Two electrons on a 4-sphere, between two solvable couplings

Two electrons on the surface of a 4-sphere in ℝ⁵ have H = −½(∇₁² + ∇₂²) + V, with V = 2/r along the chord r, for unit radius. For a radius of 2 bohr the energy is E/4 hartree. E is the lowest level of symmetry ¹Fᵉ, whose states are functions of r times (ζ₁z₂ − ζ₂z₁)(ζ₁² − ζ₂²), with ζ = x + iy.

Bounds are rounded outwards (lower ones down, upper ones up), and λ's fraction of the way between the solvable couplings is rounded down. Relative errors come from the printed numbers.

Write the state as f(r) times the free state with orbital momenta 1 and 3. On f, H = 11 + K + V, and means ⟨…⟩ have the weight r⁷(4 − r²)³ on [0, 2]. Here Krᵏ = ¼k(k + 14) rᵏ − k(k + 6) rᵏ⁻². With V = λ/r and ε = E − 11, f = Σcₖrᵏ needs k(k + 6)cₖ = λcₖ₋₁ + [¼(k − 2)(k + 12) − ε]cₖ₋₂, with c₀ = 1.

At λ = 0, f = 1 has ε = 0.

To end at degree 1 the series needs ε = 15/4, and then c₁ = (1/7)λ and c₂ = −15/64 + (1/112)λ². The largest zero of c₂, λ² = 105/4, λ ≈ 5.123475, gives the nodeless ground state f ≈ 1 + 0.7319r.

ε(λ) is concave, being a minimum of linear functions, and λ = 2 lies at least 0.39036 of the way from 0 to 5.123475, so ε ≥ 0.39036 × 15/4 ≥ 1.463. The two exact states, used as trial states, give the tangents 2 × 0.745921 ≤ 1.492 and 15/4 − 3.123475 × 0.719204 ≤ 1.504, whose slopes are their means of 1/r.

At λ = 2 itself, take ε = 0.57, the best from a scan, and stop at degree 1, working with exact coefficients and rounding only for display:
f ≈ 1 + (2/7)r
(K + V − 0.57)f ≈ 0.001429 + 0.9086r.
Both are positive, so Barta gives ε ≥ 0.57.

⟨Krᵏ⟩ = 0 and ⟨r⟩ = 1792/1287 give ⟨r²⟩ = 2. So Barta's unrounded f has ⟨f²⟩ ≈ 1.9589, mean 0.57 + 0.911863 and variance 0.01317. The second level is 8 at λ = 0, and it rises with λ, so Temple subtracts 0.01317/(8 − 1.481863).

Against the estimate ε ≈ 1.48027060 from 14 powers:
method | ε | relative error
chord | ≥ 1.463 | 1.2%
series of degree 1 | ≥ 0.57 | 61%
Temple | ≥ 1.47984 | 0.029%
better tangent | ≤ 1.492 | 0.79%
mean of Barta's f | ≤ 1.4819 | 0.11%
Hence 12.47984 ≤ E ≤ 12.4819.